Band bottom of a hexagonal array of antidots with space group P3̄m1

A particle in the infinite continuum has H = −∇²/(4π²) + V. The cell is spanned by two unit vectors 120° apart and a perpendicular one of length 1. With centres in fractional coordinates, V = 6 in balls of radius 0.25 centred at (1/3, 2/3, 0.15) and (2/3, 1/3, 0.85); and V = 0 elsewhere. Bound its least energy E₀.

Bounds are rounded outwards (lower ones down, upper ones up), and each term in a sum's upper bound is rounded up. Percentage widths come from the printed numbers.

The balls fill f = 2×(4π/3)×0.25³/(√3/2) ≈ 0.15114995 of the cell. So ⟨V⟩ ≈ 0.9068997, its variance is σ² ≈ 4.619, and 0 ≤ E₀ ≤ 0.907. Wave vectors are listed in the reciprocal basis, so exp(2πi G·r) is periodic for integers G = (h, j, l), and |G|² = (4/3)[h² + hj + j² + 0.75l²]. The ground state is periodic, and every wave but the constant has kinetic energy t = |G|² ≥ 1. Temple's bound is ⟨V⟩ − σ²/(1 − ⟨V⟩) ≥ −48.8, no better than min V. Capping all those t at 1 lowers H to 1 + V minus the projector on the constant. So E is a lower bound if 1 + V − E is positive, with harmonic mean at least 1. At E = 0.132 that mean is 1/(0.15114995/6.868 + 0.84885005/0.868) ≈ 1.0001.

The Fourier coefficients are V(G) = V f F S, where F = 3(sin x − x cos x)/x³ at x = 2π|G| × radius, and S is the mean of exp(−2πi G·r) over the centres. Let w sum |V(G)|² over a set of equivalent G, so that by Parseval the w total σ². Off the constant, H ≥ t, so by the Schur complement any E below 1 with Σ w/(t − E) ≤ ⟨V⟩ − E is a lower bound. Try E = −0.546, with F and w calculated from unrounded values:

G | count | t | x | F | S | w | w/(t + 0.546) ≤
(0, 0, 1) | 2 | 1 | 1.57 | 0.774 | 0.588 | 0.3405 | 0.2203
(1, 0, 0) | 6 | 4/3 | 1.81 | 0.707 | −0.5 | 0.61736 | 0.3285
(1, 0, 1) | 6 | 7/3 | 2.40 | 0.531 | −0.995 | 1.3753 | 0.4777
(0, 1, 1) | 6 | 7/3 | 2.40 | 0.531 | 0.407 | 0.230 | 0.0799
(1, 1, 0) | 6 | 4 | 3.14 | 0.304 | 1 | 0.4559 | 0.1003
(0, 0, 2) | 2 | 4 | 3.14 | 0.304 | −0.309 | 0.0145 | 0.0032
(1, 1, 1) | 12 | 5 | 3.51 | 0.202 | 0.588 | 0.1385 | 0.0250
(2, 0, 0) | 6 | 16/3 | 3.63 | 0.172 | −0.5 | 0.0366 | 0.0063
(1, 0, 2) | 6 | 16/3 | 3.63 | 0.172 | −0.669 | 0.0655 | 0.0112
(0, 1, 2) | 6 | 16/3 | 3.63 | 0.172 | 0.978 | 0.140 | 0.0239

The remaining 1.205, or 26% of σ², has t ≥ 19/3 and adds at most 0.1752. The total, 1.4515, is under ⟨V⟩ − E ≥ 1.4528, so E₀ ≥ −0.546, which is worse than 0.132, and even than min V.

Now keep all waves below t = Λ, and write [g] for a function's matrix in them. Schur's bound subtracts ([V²] − [V]²)/(Λ − E) from [V]. Capping the kinetic energy at Λ replaces [V] by [1/(Λ + V − E)]⁻¹ − Λ + E, since a positive g is at least [1/g]⁻¹. Either way, E is a lower bound if t plus that matrix has no eigenvalue below E.

waves | Λ | Ritz (upper) | Schur | capped | width/(⟨V⟩ − E₀) | time
1 | 1 | 0.91 | −1.20 | 0.13 | 128% | 4 ms
21 | 4 | 0.320 | 0.181 | 0.256 | 11% | 6 ms
59 | 19/3 | 0.312 | 0.233 | 0.270 | 6.9% | 10 ms
145 | 12 | 0.306 | 0.278 | 0.285 | 3.4% | 35 ms
405 | 25 | 0.2992 | 0.2908 | 0.2921 | 1.2% | 0.3 s
1057 | 44 | 0.2974 | 0.2942 | 0.2945 | 0.48% | 2.9 s

So 0.2945 ≤ E₀ ≤ 0.2974. The table's percentages take ⟨V⟩ − E₀ as 0.6094997. From 145 waves on, the width falls about as Λ^−1.5. The Ritz state has kinetic energy 0.20, and 1.7% of its weight in the balls, which fill 15%.

Second-order perturbation theory has Σw/t ≈ 0.3405 + 0.4630 + 0.5894 + 0.0986 + 0.1140 + 0.0036 + 0.0277 + 0.0069 + 0.0123 + 0.0263, plus at most 0.1903. Its energy, in [−0.966, −0.775], is provably too low.

At other strengths:

V scaled by | ⟨V⟩ | capped, one wave | E₀ from 405 waves
−1 | −0.907 | −5.176 | [−3.640, −3.604]
0.25 | 0.227 | 0.094 | [0.1499, 0.1511]
1 | 0.907 | 0.132 | [0.2921, 0.2992]
4 | 3.628 | 0.145 | [0.392, 0.423]